Sturmian bounds for H₈⁷⁺ as a piece of the square lattice

Nuclei 1–8, each of charge 1, are fixed in the xy plane at (0,0), (1,0), (1,1), (2,1), (3,1), (4,0), (4,1) and (5,0), in units of 0.8. An electron in ℝ³, at distances r₁, …, r₈ from them, has H = −½Δ − 1/r₁ − … − 1/r₈ in atomic units. We enclose its ground energy E.

Bounds are rounded outwards (lower ones down, upper ones up), and the ratios Mv/v up for E's lower bound and down for its upper one. Gaps and percentages of −E come from the printed bounds.

The point group C₂v makes the sites within {1,8}, {2,6}, {3,7} and {4,5} equivalent. The table gives the distances Rᵢⱼ, the potential of the other charges Zⱼ, and ⟨H⟩ (rounded up) in each nucleus's own 1s orbital. Distances, overlaps and matrices are shown rounded, but used unrounded.
site | to 1 | to 2 | to 3 | to 4 | to 5 | to 6 | to 7 | to 8 | Σ Zⱼ/Rᵢⱼ | 1s energy
1 | 0 | 0.8 | 1.13 | 1.79 | 2.53 | 3.2 | 3.30 | 4 | 3.95 | −3.74
2 | 0.8 | 0 | 0.8 | 1.13 | 1.79 | 2.4 | 2.53 | 3.2 | 5.07 | −4.39
3 | 1.13 | 0.8 | 0 | 0.8 | 1.6 | 2.53 | 2.4 | 3.30 | 5.12 | −4.43
4 | 1.79 | 1.13 | 0.8 | 0 | 0.8 | 1.79 | 1.6 | 2.53 | 5.52 | −4.75
Site 4 gives E ≤ −4.75, and merging all 8 units of charge gives E ≥ −32.

In the inner product of −½Δ + k²/2, k/rᵢ = Σₙ Pᵢₙ/n, where Pᵢₙ projects on the n² Sturmians of shell n about site i (hydrogen orbitals, all with exponent k). So H ≥ −k²/2 exactly when K = Σ ZᵢPᵢₙ/n is at most k (Birman–Schwinger). Past shell N, replacing 1/n by 1/(N+1) raises K and gives a lower bound on E, while replacing it by 0 gives an upper bound. As Σₙ Pᵢₙ = 1, either leaves a finite matrix.

For N = 1, K ≤ 4 + ½Σ ZᵢPᵢ₁, and that sum's nonzero eigenvalues are those of Mᵢⱼ = S(Rᵢⱼ)Zⱼ, with the overlap S(R) = (1+kR)e^(−kR). For a positive v, the top one lies between the least and greatest (Mv)ᵢ/vᵢ (Collatz–Wielandt). At k = 4.7, S(0.8) = 0.111, S(1.13) = 0.031, S(1.6) = 0.0046, S(1.79) = 0.0021 and the rest are under 0.0005. Here are M, with its columns summed over equivalent sites, and a v:
M | 1,8 | 2,6 | 3,7 | 4,5 | v | Mv/v
1 | 1.000 | 0.111 | 0.031 | 0.002 | 1 | 1.145
2 | 0.111 | 1.000 | 0.111 | 0.033 | 1 | 1.255
3 | 0.031 | 0.111 | 1.000 | 0.115 | 1 | 1.258
4 | 0.002 | 0.033 | 0.115 | 1.111 | 1 | 1.262
So K ≤ 4 + 1.262/2 ≤ 4.7, and E ≥ −11.045.
For the upper bound, K ≥ Σ ZᵢPᵢ₁. At k = 2.25, S(0.8) = 0.463, S(1.13) = 0.278, S(1.6) = 0.126, S(1.79) = 0.090, S(2.4) = 0.029, S(2.53) = 0.023, S(3.2) = 0.0061, S(3.30) = 0.0050 and S(4) = 0.0012. Here are M, with its columns summed over equivalent sites, and a v:
M | 1,8 | 2,6 | 3,7 | 4,5 | v | Mv/v
1 | 1.001 | 0.469 | 0.283 | 0.112 | 3 | 2.323
2 | 0.469 | 1.029 | 0.485 | 0.368 | 4 | 2.539
3 | 0.283 | 0.485 | 1.029 | 0.589 | 5 | 2.293
4 | 0.112 | 0.368 | 0.589 | 1.463 | 6 | 2.254
So K reaches 2.254 ≥ 2.25, and E ≤ −2.53125.

More shells, with k tuned, give these bounds in interval arithmetic. Only functions invariant under C₂v are needed, as the ground state is positive.
N | functions | tail 8/(N+1) | lower | upper | gap/(−E) | time
1 | 4 | 4 | −10.8 | −2.6 | 141% | 20 ms
2 | 16 | 8/3 | −7.15 | −3.84 | 57% | 20 ms
3 | 40 | 2 | −6.27 | −4.69 | 27% | 30 ms
4 | 80 | 8/5 | −5.98 | −5.23 | 13% | 30 ms
6 | 224 | 8/7 | −5.84 | −5.68 | 2.8% | 80 ms
8 | 480 | 8/9 | −5.815 | −5.772 | 0.74% | 0.2 s
12 | 1456 | 8/13 | −5.8072 | −5.7984 | 0.15% | 3.7 s
13 | 1820 | 4/7 | −5.8066 | −5.7999 | 0.12% | 5.8 s
From N = 8 to 13 the gap falls like N^−3.8. The upper bound passes site 4's −4.75 by N = 4. An uncertified Ritz calculation in 380 Gaussians gives −5.8041.

A cut only misprices the weight beyond it. Here, uncertified, are the N = 13 trial state's weights ⟨Pᵢₙ⟩ in percent, the Gaussians' ⟨1/rᵢ⟩ = −∂E/∂Zᵢ, and the same derivative of the N = 2 lower bound.
site | n=1 | 2 | 3 | 4 | 5 | 6 | n>6 | ⟨1/rᵢ⟩ | at N=2
1 | 2.2 | 8.6 | 17.4 | 20.7 | 18.6 | 14.4 | 18.1 | 0.550 | 1.13
2 | 12.0 | 21.7 | 24.3 | 19.2 | 12.4 | 5.5 | 4.9 | 0.847 | 1.39
3 | 16.4 | 26.1 | 22.0 | 16.0 | 10.3 | 4.9 | 4.3 | 0.942 | 1.47
4 | 34.6 | 33.2 | 20.2 | 7.6 | 2.6 | 0.8 | 1.0 | 1.29 | 1.54
So ⟨−½Δ⟩ ≈ −5.804 + 2×0.550 + 2×0.847 + 2×0.942 + 2×1.29 ≈ 1.5. Cutting only some sites from 8 shells to 2 drops the lower bound from −5.815 to −6.309 for {1,8} (8.5% of −E), −6.065 for {2,6} (4.3%), −6.029 for {3,7} (3.7%) and −5.890 for {4,5} (1.3%).

Changing the charge of {1,8}, at N = 8:
charge | E
0.25 | [−5.013, −4.991]
0.5 | [−5.275, −5.247]
0.75 | [−5.542, −5.508]
1 | [−5.815, −5.772]
1.25 | [−6.097, −6.042]
1.5 | [−6.394, −6.319]
E is concave in it, with slope −2⟨1/r₁⟩. So the chords from 1 to 0.25 and 1.5 prove 0.50 ≤ ⟨1/r₁⟩ ≤ 0.622.